Quantum free energy of two quartic wells joined by a spring at T = 1/2

With ħ and Boltzmann's constant 1, H = (p_x² + p_y²)/2 + V on the whole plane, and V = (1/2)(x − y)² + (1/4)x⁴ + (1/4)y⁴. Bound F = −T ln Z, where Z = tr e^(−H/T).

Bounds are rounded outwards (lower ones down, upper ones up), and the gaps between them come from the printed numbers, unless stated otherwise.

Expanded, V = (1/4)x⁴ + (1/4)y⁴ + (1/2)x² − xy + (1/2)y².

Take a Gaussian state centred at 0 with covariances [3/7, 1/7; 1/7, 3/7] in position and [5/6, −1/6; −1/6, 5/6] in momentum. By Wick, ⟨x⁴⟩ = 27/49, ⟨y⁴⟩ = 27/49, ⟨x²⟩ = 3/7, ⟨xy⟩ = 1/7 and ⟨y²⟩ = 3/7, so ⟨H⟩ = 5/6 + 27/196 + 27/196 + 3/14 − 1/7 + 3/14 = 205/147. The covariances' product has eigenvalues (n + ½)² = 2/7, 8/21, and those Bose occupations give the entropy S = Σ[(n + 1)ln(n + 1) − n ln n] ≈ 0.5264. Any state has ⟨H⟩ − TS ≥ F (Gibbs–Bogoliubov), so F ≤ 1.1314.

Oscillator states |n,m⟩ of frequencies 3/2 and 3/2 have ⟨H⟩ = (1/6)n² + (1/6)m² + (5/4)n + (5/4)m + 5/4, whose lowest values are 1.250, 2.667, 2.667, 4.083, 4.417, 4.417. By Peierls's inequality their Boltzmann factors sum to at most Z, so all those with n, m ≤ 17 together give F ≤ 1.1912.

From below, V = (5/6)x² − xy + (5/6)y² − 2/9 + P with P = (1/4)(x² − 2/3)² + (1/4)(y² − 2/3)² ≥ 0. Dropping P lowers every level, and leaves a harmonic well with floor −2/9, Hessian [5/3, −1; −1, 5/3] and ω² = 2/3, 8/3. The floor plus Σ T ln(2 sinh(ω/2T)), about −0.222222 + 0.299578 + 0.797043, gives F ≥ 0.8743.

Golden–Thompson, tr e^(A+B) ≤ tr e^A e^B, puts F above its classical value: Z ≤ (T/2π) ∫e^(−V/T). The first factor is 0.07958, and interval arithmetic puts the integral at most 2.6564, so F ≥ 0.7770.

Jensen's inequality for paths about their centroid (Feynman–Hibbs) smears V with variance 1/(12T) = 1/6 into (1/4)x⁴ + (1/4)y⁴ + (3/4)x² − xy + (3/4)y² + 5/24. The same formula then bounds Z from below, with an integral of at least 1.2642, so F ≤ 1.1483.

Another split, picked for its gap in a larger basis, is V = 2x² − xy + 2y² − 9/2 + P with P = (1/4)(x² − 3)² + (1/4)(y² − 3)². Now keep P, and let Π project on the harmonic well's states of few quanta. The levels of ΠHΠ bound F from above. Replacing P by the smaller PΠ(ΠPΠ)⁻¹ΠP (Bazley–Fox) bounds it from below, and changes only finitely many harmonic levels, so the rest sum exactly. Gaps are relative to the estimated mean energy above V's minimum, Δ ≈ 1.39.
quanta | states | F ≥ | F ≤ | gap/Δ | time
1 | 3 | 0.429 | 1.247 | 59% | <0.01 s
2 | 6 | 1.037 | 1.140 | 7.4% | <0.01 s
4 | 15 | 1.1127 | 1.1150 | 0.17% | <0.01 s
6 | 28 | 1.11335 | 1.11360 | 0.018% | <0.01 s
8 | 45 | 1.113408 | 1.113426 | 0.0013% | 0.01 s
12 | 91 | 1.1134122 | 1.1134125 | 2.2×10⁻⁵% | 0.03 s
With 15 states the first levels lie in [1.1942, 1.1948], [2.212, 2.222], [2.934, 2.941], [3.43, 3.46], [4.22, 4.25], [4.65, 4.79]. With the first split, 45 states would leave an unrounded gap of 0.046% of Δ. That split's harmonic bound beats the first row's lower bound.

These are the bounds on F over a range of temperatures, with each simple method's parameters chosen anew.
T | harmonic: F ≥ | classical: F ≥ | 91 states | Gaussian: F ≤ | Peierls: F ≤ | Hibbs: F ≤
1 | 0.223 | 0.401 | [0.618, 0.619] | 0.667 | 0.741 | 0.626
1/2 | 0.874 | 0.777 | [1.113, 1.114] | 1.132 | 1.192 | 1.149
1/4 | 1.003 | 0.679 | [1.189, 1.190] | 1.203 | 1.249 | 1.361
1/8 | 1.018 | 0.486 | [1.194, 1.195] | 1.205 | 1.249 | 1.987